Exactly solvable pieces for the mixed-spin (5/2, 1/2) Heisenberg model on the simplex-decorated square-octagon lattice, J = (1, 1/2, 1/4, 2/3)

Spins 5/2 (A sites) and 1/2 (B sites) sit on the infinite square-octagon lattice with every site replaced by a fully connected group of sites, one for each of its bonds. Its 2D cell has twelve sites (A1 to A4, B1 to B8), and A4(0,−1) is A4 shifted by (0,−1) cells. Each cell's 18 bonds form four symmetry classes:
class 1, J₁ = 1: A1–B1, A1–B3, A2–B2, A2–B4, A3–B6, A3–B8, A4–B5, A4–B7 (making three-site paths)
class 2, J₂ = 1/2: B1–B3, B2–B4, B5–B7, B6–B8 (making dimers)
class 3, J₃ = 1/4: B1–B2, B3–B6, B4–B5, B7–B8 (making dimers)
class 4, J₄ = 2/3: A1–A4(0,−1), A2–A3(1,0) (making dimers)
H = Σ J Sᵢ·Sⱼ counts each bond once, with ħ = 1. Bound the ground-state energy per site, e.

Decimal bounds are rounded outwards (lower ones down, upper ones up). Gaps and percentages come from the printed numbers.

Let cₖ be the mean of ⟨S·S⟩ over class k. The classes have 2/3, 1/3, 1/3 and 1/6 bonds per site, so e = (2/3)c₁ + (1/6)c₂ + (1/12)c₃ + (1/9)c₄. An operator inequality on a small piece, averaged over its symmetry copies, constrains c₁, c₂, c₃ and c₄ in any state. Minimizing e under such constraints gives a lower bound. A piece's sites are numbered as listed, and a sum of spins shares its letter with its quantum number.

Single bonds allow −7/4 ≤ c₁ ≤ 5/4 for spins 1/2 and 5/2, −3/4 ≤ c₂, c₃ ≤ 1/4 for spins 1/2 and 1/2 and −35/4 ≤ c₄ ≤ 25/4 for spins 5/2 and 5/2, so e ≥ −335/144, with the optimum c = (−7/4, −3/4, −3/4, −35/4).

Stars.
(a) On the two-arm star {B1, B2, A1}, K = S₂+S₃ and T = S₁+K give S₁·K = (1/2)T(T+1) − (1/2)K(K+1) − 3/8, with minimum −2 at (K, T) = (3, 5/2) (next −3/2 at (2, 3/2), then 1 at (2, 5/2)). Its bonds 1–3 (class 1) and 1–2 (class 3) give c₁ + c₃ ≥ −2, which the last optimum's −5/2 violates.
(b) The two-arm star {B1, B3, A1} has the levels of (a). Its bonds 1–3 (class 1) and 1–2 (class 2) give c₁ + c₂ ≥ −2, which the last optimum's −5/2 violates.
(c) On the three-arm star {A1, B1, B3, A4(0,−1)}, K = S₂+S₃+S₄ and T = S₁+K give S₁·K = (1/2)T(T+1) − (1/2)K(K+1) − 35/8, with minimum −45/4 at (K, T) = (7/2, 1) (next −37/4 at (7/2, 2), then −35/4 at (5/2, 0)). Its bonds 1–2, 1–3 (class 1) and 1–4 (class 4) give 2c₁ + c₄ ≥ −45/4, which the last optimum's −49/4 violates.
By c₁ ≥ −7/4, (a), (b) and (c), e = (7/36)c₁ + (1/12)(c₁ + c₃) + (1/6)(c₁ + c₂) + (1/9)(2c₁ + c₄) ≥ −49/144 − 1/6 − 1/3 − 5/4 = −301/144, now at c = (−7/4, −1/4, −1/4, −31/4).

Simplices.
(d) On the triangle {B1, B3, A1}, T = S₁+S₂+S₃ gives S₁·S₂ + S₁·S₃ + S₂·S₃ = (1/2)T(T+1) − 41/8, with minimum −13/4 at T = 3/2 (next −3/4 at 5/2, then 11/4 at 7/2). Its bonds 1–3, 2–3 (class 1) and 1–2 (class 2) give 2c₁ + c₂ ≥ −13/4, which the last optimum's −15/4 violates.
By c₁ ≥ −7/4, (a), (c) and (d), e = (1/36)c₁ + (1/12)(c₁ + c₃) + (1/9)(2c₁ + c₄) + (1/6)(2c₁ + c₂) ≥ −7/144 − 1/6 − 5/4 − 13/24 = −289/144, now at c = (−7/4, 1/4, −1/4, −31/4).

Pieces with weighted inner bonds gain nothing, as c = (−7/4, 1/4, −1/4, −31/4) still satisfies all 8 inequalities kept for these pieces, which aren't listed here.

Trial states give upper bounds.
Put A2, A3, B1, B3, B5 and B7 down and A1, A4, B2, B4, B6 and B8 up, reversing with each step along the first or second axis. Then 8 of 8, 0 of 4, 4 of 4 and 2 of 2 bonds are antiparallel, so c = (−5/4, 1/4, −1/4, −25/4) and e ≤ −217/144 < −1.5069.
On each antiparallel bond of class 1 or 4, with i up and j down, now apply exp(−2iθ SˣᵢSʸⱼ), and write s = sin θ, u = cos θ. These gates commute, and a partner of spin S shortens a site's mean spin by u^(2S). Summing 2S over a site's partners gives m = 7 (A1, A2, A3, A4) and 5 (B1, B2, B3, B4, B5, B6, B7, B8). With g = uᵐ⁻¹, a gated bond's ⟨S·S⟩ is multiplied by gᵢgⱼ + s(gᵢ + gⱼ), and any other's by u^(2S) for each partner that its ends don't share:
  c₁ = −(5/4)u¹⁰ − (5/4)su⁴ − (5/4)su⁶
  c₂ = 1/4
  c₃ = −(1/4)u¹⁰
  c₄ = −(25/4)u¹² − (25/2)su⁶
At s = 0.16, c ≈ (−1.4729, 0.25, −0.2196, −7.1997) and e ≤ −1.7585.

Each row keeps the pieces above it, except in the last column. Gaps run from the exact fractions above to the −1.7585 of the gated state, relative to its magnitude.
pieces added | inequalities kept for these pieces (the strongest for each left side) | e ≥ | gap | e ≥ from these and single bonds
single bonds | 8 | −2.3264 | 32% | −2.3264
stars | 7 | −2.0903 | 19% | −2.0903
simplices | 1 | −2.0070 | 14% | −2.1598
pieces with weighted inner bonds | 8 | −2.0070 | 14% | −2.0070
The last column also rests on:
  4c₁ + 5c₂ + 2c₄ ≥ −85/4, from weights 5 (3–4) and 2 (1–2, 1–3, 1–4) on the tailed triangle {A1, A4(0,−1), B1, B3}
  7c₁ + 6c₂ + 6c₃ ≥ −49/4, from weights 6 (1–2, 1–3, 1–4) and 1 (3–4) on the tailed triangle {B1, B2, B3, A1}
  for simplices, e = (1/3)c₁ + (1/12)c₃ + (1/9)c₄ + (1/6)(2c₁ + c₂) ≥ −7/12 − 1/16 − 35/36 − 13/24 = −311/144
  for pieces with weighted inner bonds, e = (25/72)c₁ + (7/36)(−c₂) + (1/18)(4c₁ + 5c₂ + 2c₄) + (1/72)(7c₁ + 6c₂ + 6c₃) ≥ −175/288 − 7/144 − 85/72 − 49/288 = −289/144
Of the inequalities kept in all rows together, ten aren't printed above, as no bound in the table needs them.

So −2.0070 ≤ e ≤ −1.7585. The gated state leaves slack 0.2771 in c₁ ≥ −7/4, 0.3075 in (a), 1.1045 in (c) and 0.5542 in (d). Multiplied by 1/36, 1/12, 1/9 and 1/6, that is 3.1%, 10.3%, 49.4% and 37.2% of the gap of 0.2485. With e ≤ −1.7585, single bonds and the lettered inequalities force c₁ ≤ −0.898; c₄ ≤ −5.514.

Varying J₄ alone also uses:
  4c₁ + 5c₂ + 2c₄ ≥ −85/4, as above
The bound is then a broken line:
J₄ | optimal c | e ≥
0 to 7/4 | (−7/4, 1/4, −1/4, −31/4) | −55/48 − (31/24)J₄
7/4 to 2 | (−5/4, 1/4, −3/4, −35/4) | −41/48 − (35/24)J₄